The best shape of cluster for the t–J–V model on the edge-centred cubic lattice at n = 3/4

Spin-½ electrons move on an infinite three-dimensional lattice with sites A, B, C and D in each cell, and the operators c are projected so that no site is doubly occupied. Each cell's bonds, with the far end's cell offset in brackets, are A–B, A–C, A–D, B–A(1,0,0), C–A(0,1,0), D–A(0,0,1). Coordination numbers are 6 for A, and 2 for B, C and D.

  H = Σ_bonds [−t T_ij + V n_i n_j + J(S_i·S_j − (1/4) n_i n_j)],

with T_ij = Σ_σ (c†_iσ c_jσ + h.c.), n_i = n_i↑ + n_i↓ and S_i the spin at i. Here t = 1, V = 1 and J = 1.5. There are n = 3/4 electrons per site, or 3 per cell, and e is the ground-state energy per site.

Which of these clusters of six sites gives the highest lower bound on e? Sites are named by position, so B100 is site B of cell (1,0,0).
  (a) A000 B000 C000 A010 B010 A100
  (b) A000 B000 C000 D000 A001 A010
  (c) A000 B000 C000 D000 A001 B001
  (d) A011 B011 C101 D110 A111 C111
  (e) B011 C101 D110 A111 B111 C111

Bounds are rounded outwards (lower ones down, upper ones up). Gaps come from the printed numbers.

Averaging a ground state over the lattice's symmetries keeps its energy and gives equivalent terms equal means. The equivalent sites are B ~ C ~ D. So if a cluster operator h has the same total coefficient, for each type of term, as one cell of H − μ Σ n_i, then 4e − 3μ = ⟨h⟩, which is at least the lowest level λ of h over all sectors of particle number and Sᶻ. Each bound has its own best μ, and a cluster's means refer to a mixture of the lowest states of h with the right density. A cell has six bonds, so with the sites numbered as listed, equal weights are:
cluster | bonds | shape | weight of a bond | of a site (A, B)
(a) | 12 13 26 34 45 | path | 6/5 | 1/3, 1
(b) | 12 13 14 36 45 | tree | 6/5 | 1/3, 1
(c) | 12 13 14 45 56 | tree | 6/5 | 1/2, 3/4
(d) | 12 25 35 45 56 | tree | 6/5 | 1/2, 3/4
(e) | 14 24 34 45 46 | star | 6/5 | 1, 3/5

Upper bounds come from trial states. Uncorrelated sites, filled at random, have energy 135/256. A Fermi sea with one fixed spin direction on each site (a net spin of 0.38 per site) gives e ≤ −0.2495. Separate rods holding 5/6 of the bonds, in matrix-product states of bond dimension 120, give e ≤ −0.3417. A gap is the distance from a lower bound to −0.3417, relative to the energy 135/256 + 0.3417 ≈ 0.8690 gained over the uncorrelated sites.

Each bound is at its best μ. N lists the particle numbers in one optimal mixture, with uncertified probabilities.
cluster | equal weights | optimized weights | gap | N | seconds
(a) | −0.9193 | −0.8523 | 59% | 4 (0.82), 5 (0.18) | 0.2
(b) | −0.8375 | −0.7247 | 44% | 4 (0.84), 5 (0.16) | 0.1
(c) | −0.8505 | −0.7400 | 46% | 3 (0.01), 4 (0.60), 5 (0.39) | 0.1
(d) | −0.7354 | −0.6125 | 31% | 4 (0.67), 5 (0.33) | 0.2
(e) | −0.5261 | −0.5261 | 21% | 2 (0.09), 5 (0.91) | <0.1

Cluster (e) is best either way. Reweighting helps (d) most, by 0.1229.

The weights of (a), at μ = 2.19, round to
  h = −1.56 T_12 − 1.88 T_13 − 0.78 T_26 − 1.4 T_34 − 0.38 T_45 + 2.61 S_1·S_2 + 3.04 S_1·S_3 + 0.61 S_2·S_6 + 1.8 S_3·S_4 + 0.94 S_4·S_5 + 0.69 n_1 n_2 + 1.05 n_1 n_3 + 0.82 n_2 n_6 + 1.03 n_3 n_4 + 0.16 n_4 n_5 − 0.52 n_1 − 0.7 n_4 − 0.97 n_6 − 2.67 n_2 − 3.57 n_3 − 0.33 n_5.
With 0, 1, 2, … electrons the lowest levels are about 0.00, −5.05, −8.67, −9.48, −9.980, −9.977, −9.24. The proved minimum gives e ≥ [−9.9797 + 2.19 × 3]/4 ≥ −0.8525. A separate certificate, not shown, has less rounded coefficients, and its own minimum over all particle numbers gives −0.8523.

The weights of (d), at μ = 2.03, round to
  h = −0.93 T_12 − 1.63 T_25 − 3.44(T_35 + T_45 + T_56)/3 + 0.12 S_1·S_2 + 2.36 S_2·S_5 + 6.52(S_3·S_5 + S_4·S_5 + S_5·S_6)/3 − 0.01 n_1 n_2 + 2.51 n_2 n_5 + 1.25(n_3 n_5 + n_4 n_5 + n_5 n_6)/3 − 0.24 n_1 − 1.79 n_5 − 4.08 n_2 − 2.01(n_3 + n_4 + n_6)/3.
The levels are about 0.00, −5.27, −7.61, −8.37, −8.541, −8.538, −7.75. The proved minimum gives e ≥ [−8.5412 + 2.03 × 3]/4 = −0.6128. A separate certificate with less rounded coefficients gives −0.6125.

For (e) the weights, at μ = 1.02, round to
  h = −6(T_14 + T_24 + T_34 + T_45 + T_46)/5 + 9(S_1·S_4 + S_2·S_4 + S_3·S_4 + S_4·S_5 + S_4·S_6)/5 + 3.75(n_1 n_4 + n_2 n_4 + n_3 n_4 + n_4 n_5 + n_4 n_6)/5 − 1.02 n_4 − 3.06(n_1 + n_2 + n_3 + n_5 + n_6)/5.
The levels are about 0.00, −3.51, −5.159, −5.145, −5.152, −5.165, −3.48. The proved minimum gives e ≥ [−5.1647 + 1.02 × 3]/4 ≥ −0.5262. A separate certificate with less rounded coefficients gives −0.5261.

The gap 0.1844 of (e) splits among the terms of H by the difference of their uncertified means:
term | coefficient per site | mean in the bound | in the best trial state | part of the gap
T_ij | −1.5 | 0.438 | 0.324 | 0.171
S_i·S_j | 2.25 | −0.065 | −0.042 | 0.052
n_i n_j | 0.9375 | 0.296 | 0.254 | −0.039

Two shapes can share H, each adding its own λ. Pairing (e) with (a), (b), (c) or (d) gains nothing at this precision.

Result: −0.5261 ≤ e ≤ −0.3417, a gap of 21%. The lower bound comes from the separate certificate for cluster (e). The best mean-field energy found, −0.2495, is too high by 0.0922 to 0.2766.

With J and V set to zero, the optimized bounds become (a) −0.7572, (b) −0.7447, (c) −0.7489, (d) −0.7248 and (e) −0.6925, so the lead is unchanged.